Order of two Bloch levels at k = (1, 0, 0) in a body-centred tetragonal lattice with space group I4

A particle in the infinite continuum has H = −∇² + V, with

V = −1.5 C₁ + 0.8 C₂
C₁ = cos x cos z + cos y cos z
C₂ = cos(2x + y) sin z + cos(x − 2y) sin z

The coordinates are the phases bᵢ·r of the conventional cell's reciprocal basis, so ∇² = ∂x² + ∂y² + 1.5∂z², with energies in units of ħ²b₁²/2m. Reciprocal vectors G = (h, j, l) have integer entries with h + j + l even, and |G|² = h² + j² + 1.5l².

At Bloch vector k = (1, 0, 0), sector A is odd under (x, y, z) → (−y, x, z). Sector B is even under (−y, x, z). Bound their lowest levels, E_A and E_B, and Δ = E_B − E_A.

Bounds are rounded outwards (lower ones down, upper ones up). Percentages and bounds on Δ come from the printed numbers.

Term by term V ≥ −(1.5×2 + 0.8×2) = −4.6, and subdividing the cell proves V ≥ v = −3.41.

Sector A has symmetrized waves of kinetic energy 1, 3.5, 3.5, …, of which 17 are needed.

function | kinetic energy t | mean square
f₁ = cos x − cos y | 1 | 1
f₂ = sin x sin y sin z | 3.5 | 1/8
f₃ = cos(2x + y) − cos(x − 2y) | 5 | 1
f₄ = cos(2x − y) − cos(x + 2y) | 5 | 1
f₅ = cos 2x cos z − cos 2y cos z | 5.5 | 1/2
f₆ = cos 2x sin z − cos 2y sin z | 5.5 | 1/2
f₇ = cos x cos 2z − cos y cos 2z | 7 | 1/2
f₈ = cos x sin 2z − cos y sin 2z | 7 | 1/2
f₉ = cos 3x − cos 3y | 9 | 1
f₁₀ = sin 2x sin 2y sin z | 9.5 | 1/8
f₁₁ = cos(2x + y) cos 2z − cos(x − 2y) cos 2z | 11 | 1/2
f₁₂ = cos(2x − y) cos 2z − cos(x + 2y) cos 2z | 11 | 1/2
f₁₃ = cos(2x − y) sin 2z − cos(x + 2y) sin 2z | 11 | 1/2
f₁₄ = cos(3x + y) sin z − cos(x − 3y) sin z | 11.5 | 1/2
f₁₅ = cos 3x cos 2z − cos 3y cos 2z | 15 | 1/2
f₁₆ = cos(3x − 2y) sin 2z − cos(2x + 3y) sin 2z | 19 | 1/2
f₁₇ = cos(4x + y) sin 2z − cos(x − 4y) sin 2z | 23 | 1/2

C₁f₁ = (1/2) f₅
C₂f₁ = −f₂ − (1/2) f₆ + f₁₀ + (1/2) f₁₄
Vf₁ = −0.8 f₂ − 0.75 f₅ − 0.4 f₆ + 0.8 f₁₀ + 0.4 f₁₄
C₁f₅ = (1/4) f₁ + (1/4) f₃ + (1/4) f₄ + (1/4) f₇ + (1/4) f₉ + (1/4) f₁₁ + (1/4) f₁₂ + (1/4) f₁₅
C₂f₅ = −(1/4) f₈ − (1/4) f₁₃ + (1/4) f₁₆ + (1/4) f₁₇
Vf₅ = −0.375 f₁ − 0.375 f₃ − 0.375 f₄ − 0.375 f₇ − 0.2 f₈ − 0.375 f₉ − 0.375 f₁₁ − 0.375 f₁₂ − 0.2 f₁₃ − 0.375 f₁₅ + 0.2 f₁₆ + 0.2 f₁₇

So f₁ has energy θ = 1, and squared couplings (after normalization) w₂ = 0.8²/8 = 0.08, w₅ = 0.75²/2 = 0.28125, w₆ = 0.4²/2 = 0.08, w₁₀ = 0.8²/8 = 0.08 and w₁₄ = 0.4²/2 = 0.08. Orthogonal to f₁ and f₅, H ≥ t + v ≥ 3.5 − 3.41 = 0.09. So E = −0.01 is a lower bound if the Schur complement of H − E on f₁ and f₅ is nonnegative. Each other function lowers that by at most the product of its couplings over t + v − E, which leaves [[a, b], [b, c]], with
a = 1.01 − 0.08/0.1 − 0.08/2.1 − 0.08/6.1 − 0.08/8.1 ≥ 0.148
c = 2.755 − 0.28125/1.6 − 0.0903125/3.6 − 0.140625/5.6 − 0.160625/7.6 − 0.0703125/11.6 − 0.02/15.6 − 0.02/19.6 ≥ 2.499
b = −0.375
As a > 0 and ac ≥ b², E_A ≥ −0.01. From above, f₁ + u f₅ has energy (1 − 0.75 u + 2.75 u²)/(1 + 0.5 u²), and u = 0.16 gives E_A ≤ 0.94.

Sector B starts at t = 1, 1.5, 1.5, …, of which ten are needed.

function | t | mean square
g₁ = cos x + cos y | 1 | 1
g₂ = cos z | 1.5 | 1/2
g₃ = cos x cos y cos z | 3.5 | 1/8
g₄ = cos x cos y sin z | 3.5 | 1/8
g₅ = cos 2x cos z + cos 2y cos z | 5.5 | 1/2
g₆ = cos 2x sin z + cos 2y sin z | 5.5 | 1/2
g₇ = cos x cos 2z + cos y cos 2z | 7 | 1/2
g₈ = cos 2x cos 2y sin z | 9.5 | 1/8
g₉ = cos(2x + y) sin 2z + cos(x − 2y) sin 2z | 11 | 1/2
g₁₀ = cos(3x + y) sin z + cos(x − 3y) sin z | 11.5 | 1/2

C₁g₁ = g₂ + 2 g₃ + (1/2) g₅
C₂g₁ = g₄ + (1/2) g₆ + g₈ + (1/2) g₁₀
Vg₁ = −1.5 g₂ − 3 g₃ + 0.8 g₄ − 0.75 g₅ + 0.4 g₆ + 0.8 g₈ + 0.4 g₁₀
C₁g₂ = (1/2) g₁ + (1/2) g₇
C₂g₂ = (1/2) g₉
Vg₂ = −0.75 g₁ − 0.75 g₇ + 0.4 g₉

Here θ = 1, and w₂ = 1.5²/2 = 1.125, w₃ = 3²/8 = 1.125, w₄ = 0.8²/8 = 0.08, w₅ = 0.75²/2 = 0.28125, w₆ = 0.4²/2 = 0.08, w₈ = 0.8²/8 = 0.08 and w₁₀ = 0.4²/2 = 0.08. Keeping g₁ and g₂, with E = −1.92 below 1.5 − 3.41:
a = 2.92 − 1.205/2.01 − 0.36125/4.01 − 0.08/8.01 − 0.08/10.01 ≥ 2.212
c = 1.71 − 0.28125/5.51 − 0.08/9.51 ≥ 1.65
b = −0.75
As a > 0 and ac ≥ b², E_B ≥ −1.92. From above, g₁ + u g₂ has energy (1 − 1.5 u + 0.75 u²)/(1 + 0.5 u²), and u = 1.1 gives E_B ≤ 0.17.

So far −2.86 ≤ Δ ≤ 0.18, which leaves the order open. Now let P project on a sector's n functions of least kinetic energy, listed above or not. Ritz's upper bound ignores the rest. Schur's lower bound keeps the couplings to them, but lowers V to −3.41 among them. Aronszajn's lowers W = V + 3.41 ≥ 0 to WP(PWP)⁻¹PW, and also bounds the second level, which Temple's inequality needs.

sector | n | Ritz (upper) | Schur | Aronszajn | Temple | (upper − best lower)/splitting | time
A | 1 | 1.00 | −0.01 | 0.02 | no bound | 93% | 4 ms
A | 3 | 0.97 | 0.68 | 0.70 | −0.08 | 26% | 4 ms
A | 7 | 0.888 | 0.858 | 0.858 | 0.803 | 2.8% | 2 ms
A | 16 | 0.877 | 0.865 | 0.865 | 0.836 | 1.1% | 3 ms
A | 36 | 0.868879 | 0.868782 | 0.868782 | 0.868055 | 0.0092% | 5 ms
A | 85 | 0.8687973 | 0.8687961 | 0.8687961 | 0.8687817 | 0.00011% | 12 ms
B | 1 | 1.00 | −2.33 | −1.97 | no bound | 281% | 4 ms
B | 3 | 0.17 | −0.89 | −0.67 | no bound | 79% | 4 ms
B | 7 | −0.06 | −0.30 | −0.27 | −0.72 | 20% | 4 ms
B | 18 | −0.1835 | −0.1916 | −0.1913 | −0.2344 | 0.74% | 4 ms
B | 40 | −0.18940 | −0.18959 | −0.18958 | −0.19171 | 0.017% | 8 ms
B | 89 | −0.18955653 | −0.18955732 | −0.18955731 | −0.18957424 | 7.4×10⁻⁵% | 18 ms

Hence −1.05835461 ≤ Δ ≤ −1.05835263, and B is lower. Among all the levels at this k (uncertified), E_A is band 4 and E_B is band 1.

First-order perturbation theory gives Δ = 0, missing the splitting. Second order gives 1 − 0.08/2.5 − 0.36125/4.5 − 0.08/8.5 − 0.08/10.5 ≈ 0.8707 for A, which is provably too high, by about 0.18% of |Δ|. For B it gives 1 − 1.125/0.5 − 1.205/2.5 − 0.36125/4.5 − 0.08/8.5 − 0.08/10.5 ≈ −1.8293, which is provably too low, by about 155% of |Δ|.

Against E_B ≈ −0.190, at n = 7 the Ritz value, −0.067, is 0.123 too high and the Schur bound, −0.299, is 0.109 too low. The omitted part of the state has mean kinetic energy 6.7 and mean potential −0.6 (uncertified), where the bound assumes −3.41. Giving every omitted function the least of their kinetic energies, 5.5, makes the Schur bound −0.402, which multiplies its error by 1.9. Using the floor −4.6 instead makes the Schur bound −0.437, which multiplies its error by 2.3.